How strongly is ¹¹B⁺–⁴He bound?

Let ρ = r/(2.8 Å) > 0 be the scaled separation in ¹¹B⁺–⁴He, and u = 1/ρ. At rotational quantum number J, in cm⁻¹,

H = −B d²/dρ² + BJ(J + 1)u² + V, B = 0.7326, V = −260u⁴ + 528u⁶ − 1888u⁸ + 2376u¹⁰ − 1123u¹² + 188u¹⁴.

B belongs to the reduced mass 2.935 daltons. V was fitted to counterpoise-corrected CCSD(T) energies in a diffuse triple-zeta basis from 2.3 to 6.3 Å (rms error 0.1% of the depth), so its coefficients are not the true long-range constants. The rounded numbers define H, whose continuum starts at 0.

Bound the lowest energy E at J = 0, and find the highest J at which H has a negative eigenvalue. All claims are about this model, not about experiment.

Bounds, including the tabulated min U and any figure marked "at least" or "at most", are rounded outwards (lower ones down, upper ones up). The percentages below come from the printed numbers.

V is lowest at u = 1.0085 (r = 2.776 Å), so E ≥ −179.26. The harmonic quantum there is 105.5. For any W(u), H = B(−d/dρ + W)(d/dρ + W) + U at J = 0, with U = V − 0.7326(W² + u² dW/du), so E ≥ min U. The wall 188u¹⁴ keeps U bounded below only if W has degree at most 7, with a top coefficient of at most 16.1 in size. With a constant and one power, the bounds and their slack (the distance to the best upper bound below, −131.176) are:

W | min U | slack/zero-point energy (48.1)
15 − 15u | −169 | 79%
14.6 − 15u² | −158 | 56%
14.1 − 15u³ | −147 | 33%
13.664 − 15u⁴ | −136.9 | 12%
9 − 9.6u⁵ | −146 | 31%
6 − 6.2u⁶ | −154 | 47%
4 − 3.9u⁷ | −160 | 60%

The best of these has U ≈ −136.780 + 40.307u⁴ + 43.956u⁵ + 528.000u⁶ − 2052.835u⁸ + 2376.000u¹⁰ − 1123.000u¹² + 188.000u¹⁴, with minima −136.78 at u = 0, −136.81 at u = 0.98 and −131.45 at u = 1.44. Each row below adds the power for which the search found the highest bound (the time is for its last solution alone):

added | W | min U | slack | time
u⁷ | 13.653 − 15.4u⁴ + 0.15u⁷ | −136.6 | 11% | 200 ms
u³ | 10.801 + 33.533u³ − 51.3431u⁴ + 5.1606u⁷ | −131.213 | 0.077% | 300 ms
u² | 13.37094 − 21.9051u² + 70.3242u³ − 69.8794u⁴ + 6.2435u⁷ | −131.204 | 0.058% | 200 ms
u⁶ | 13.38242 − 23.55685u² + 75.73491u³ − 75.28099u⁴ + 2.7394u⁶ + 5.13484u⁷ | −131.203 | 0.056% | 200 ms
u | 2.39826 + 92.9103u − 304.2269u² + 468.09275u³ − 312.06767u⁴ + 66.458u⁶ − 15.4116u⁷ | −131.192 | 0.033% | 200 ms
u⁵ | −13.36338 + 205.89904u − 635.40596u² + 977.78264u³ − 747.14045u⁴ + 195.04102u⁵ + 31.13198u⁶ − 15.79238u⁷ | −131.189 | 0.027% | 300 ms

From above, ρ^66 exp(−63.4ρ) has ⟨uⁿ⟩ = 126.8ⁿ(132 − n)!/132!. Its kinetic energy is 22.479 and ⟨V⟩ = −231.778 + 465.540 − 1699.353 + 2254.445 − 1160.556 + 218.753, so E ≤ −130.46. With the same exponential, Ritz's method gives −131.151 with ρ^65 to ρ^68, −131.175 with ρ^63 to ρ^72 and −131.176 with ρ^56 to ρ^85. The dissociation energy of ¹¹B⁺–⁴He thus lies in [131.176, 131.189] cm⁻¹, at least 73.1% of the well's depth. The harmonic level, min V plus half the quantum or −126.51, is too high by at least 4.6.

Rotation unbinds the pair once 0.7326J(J + 1) + U/u² ≥ 0 everywhere. With W = 0, V/u² ≥ −187.06, which rules out J ≥ 16. With W = 13.279u + 11.24666u² − 86.9899u³ + 217.6752u⁴ − 267.92023u⁵ + 123.4711u⁶ − 15.93754u⁷,

U/u² ≈ −138.909 − 235.298u + 1531.031u² − 3439.577u³ − 2408.593u⁴ + 29214.279u⁵ − 72391.698u⁶ + 101449.821u⁷ − 91621.893u⁸ + 53552.493u⁹ − 18547.958u¹⁰ + 2883.258u¹¹ + 1.916u¹² ≥ −151.137,

and 0.7326·14·15 = 153.846 rules out J ≥ 14. At J = 13, 60 powers of ρ give an energy of at most −14.2. So the last bound rotational level of ¹¹B⁺–⁴He has J = 13.

Gaps and ratios use the printed bounds unless stated. Intermediate decimals and uncertified values are each rounded from full precision, but the harmonic level uses the printed min V and quantum. The final lower bound is that of the W with 8 adjustable terms.